The one-dimensional soft-Coulomb model of H₅²⁺

Three electrons on a continuous line repel by w(r) = 1/√(r² + 1), in atomic units. Fixed nuclei of charges 1, 1, 1, 1 and 1 at x = −6, −3, 0, 3 and 6 attract each with v(x) = −1/√((x + 6)² + 1) − 1/√((x + 3)² + 1) − 1/√(x² + 1) − 1/√((x − 3)² + 1) − 1/√((x − 6)² + 1). E is the lowest doublet, and E′ the second doublet. Nuclear repulsion is not included.

Bounds, including those on v, orbital energies and Onsager's cost, are rounded outwards (lower ones down, upper ones up). Gaps and the percentage recovered come from the printed numbers.

Cutting the line at ±13 with Neumann conditions can only lower E, and v ≥ −0.433 outside. With one, two or three electrons out there, their repulsion dropped and the rest bounded as below, the energy is at least −3.192 − 0.433 = −3.625, −1.761 − 2 × 0.433 = −2.627 or −3 × 0.433 = −1.299. So a lower bound for |x| < 13 holds on the whole line, up to −3.625.

At the nuclei, v(0) = −1/√37 − 1/√10 − 1 − 1/√10 − 1/√37 = −1.961, v(3) = −1/√82 − 1/√37 − 1/√10 − 1 − 1/√10 = −1.907 and v(6) = −1/√145 − 1/√82 − 1/√37 − 1/√10 − 1 = −1.674. Inside the cuts, orbitals 1 to 5 have energies of at least −1.761, −1.643, −1.514, −1.351, −1.243. Dropping w gives E ≥ −2 × 1.761 − 1.643 = −5.165.

Onsager: w is positive definite, so the three electrons with countercharges 0.4, 0.7, 0.6, 0.7 and 0.4 at −6, −3, 0, 3 and 6 have energy ≥ 0, self-terms included. In place of their repulsion, v becomes −0.6/√((x + 6)² + 1) − 0.3/√((x + 3)² + 1) − 0.4/√(x² + 1) − 0.3/√((x − 3)² + 1) − 0.6/√((x − 6)² + 1), at a cost of ½(3 + 0.4² + 0.7² + 0.6² + 0.7² + 0.4²)w(0) + 1.4w(3) + 0.97w(6) + 0.56w(9) + 0.16w(12) ≤ 3.008. The new levels inside the cuts give E ≥ −2 × 0.700 − 0.663 − 3.008 = −5.071, recovering 11% of w's effect (about 0.882).

A preliminary trial state gives E ≤ −4.28. Bazley's inequality w ≥ P[P(w + c)⁻¹P]⁻¹P − c holds for any projection P and shift c > 0. If P keeps the orbital products with energy under the cutoff −4.28 + 3c, all others stay at or above −4.28, and a finite matrix gives the bound. Projected singly, the pairs in the orbitals (1,1,2), even or odd under exchange, would trade means for harmonic means:
pair | number | ⟨w⟩ | 1/⟨1/(w + 0.02)⟩ − 0.02
(1,1) even | 1 | 0.515 | 0.386
(1,2) odd | 1.5 | 0.389 − 0.134 ≈ 0.255 | 0.216
(1,2) even | 0.5 | 0.389 + 0.134 ≈ 0.523 | 0.399
First order is about −5.165 + 0.515 + 1.5 × 0.255 + 0.5 × 0.523 ≈ −4.006. The cutoff −4.22 keeps 40 doublets and gives −4.286. The best trial state's main configurations in the first eight orbitals have these uncertified weights.
orbitals | energy | in that matrix's lowest state | in the best trial state
(1,1,2) | −2 × 1.761 − 1.643 = −5.165 | 0.4276 | 0.4162
(1,2,3) | −1.761 − 1.643 − 1.514 = −4.918 | 0.2795 | 0.2810
(1,1,4) | −2 × 1.761 − 1.351 = −4.873 | 0.1219 | 0.1233
(1,3,4) | −1.761 − 1.514 − 1.351 = −4.626 | 0.0693 | 0.0699
(1,2,5) | −1.761 − 1.643 − 1.243 = −4.647 | 0.0349 | 0.0358
(2,3,3) | −1.643 − 2 × 1.514 = −4.671 | 0.0327 | 0.0328
(2,2,4) | −2 × 1.643 − 1.351 = −4.637 | 0.0108 | 0.0104
all others | – | 0.0233 | 0.0306

Rayleigh–Ritz with walls at ±13 gives upper bounds, and gaps are relative to w's effect, 0.882.
c | cutoff | Neumann states | lower | upper | gap | time
0.02 | −4.22 | 40 | −4.2852 | −4.2815 | 0.42% | 50 ms
0.2 | −3.68 | 109 | −4.2837 | −4.2825 | 0.14% | 70 ms
0.5 | −2.78 | 367 | −4.28313 | −4.28282 | 0.035% | 0.14 s
1 | −1.28 | 1194 | −4.282972 | −4.282901 | 0.0080% | 0.94 s
At the fixed cutoff −2.78, c = 0.025 gives −4.28345, c = 0.25 gives −4.28324, c = 0.5 gives −4.28313 and c = 0.55 gives only the omitted states' −2.78 − 3 × 0.55 = −4.43. Altogether −4.282972 ≤ E ≤ −4.282901.

The same method encloses the other state.
state | bound without w (inside the cuts) | main orbitals and weight | lower | upper | minus E
second doublet | −5.047 | (1,2,2), 34% | −4.259563 | −4.259483 | [0.023338, 0.023489]

Moving the five nuclei gives:
spacings | nuclear repulsion | that plus E | E′ − E
2, 2, 2, 2 | 4w(2) + 3w(4) + 2w(6) + w(8) = 2.9693 | [−2.26538, −2.26473] | [0.09144, 0.09287]
2.5, 2.5, 2.5, 2.5 | 4w(2.5) + 3w(5) + 2w(7.5) + w(10) = 2.4377 | [−2.25964, −2.25931] | [0.04625, 0.04698]
3, 3, 3, 3 | 4w(3) + 3w(6) + 2w(9) + w(12) = 2.0620166 | [−2.220956, −2.220884] | [0.023338, 0.023489]
3.5, 3.5, 3.5, 3.5 | 4w(3.5) + 3w(7) + 2w(10.5) + w(14) = 1.7840 | [−2.17262, −2.17246] | [0.01156, 0.01194]
4.5, 4.5, 4.5, 4.5 | 4w(4.5) + 3w(9) + 2w(13.5) + w(18) = 1.4022 | [−2.08389, −2.08377] | [0.00281, 0.00314]
The total rises at each step outwards.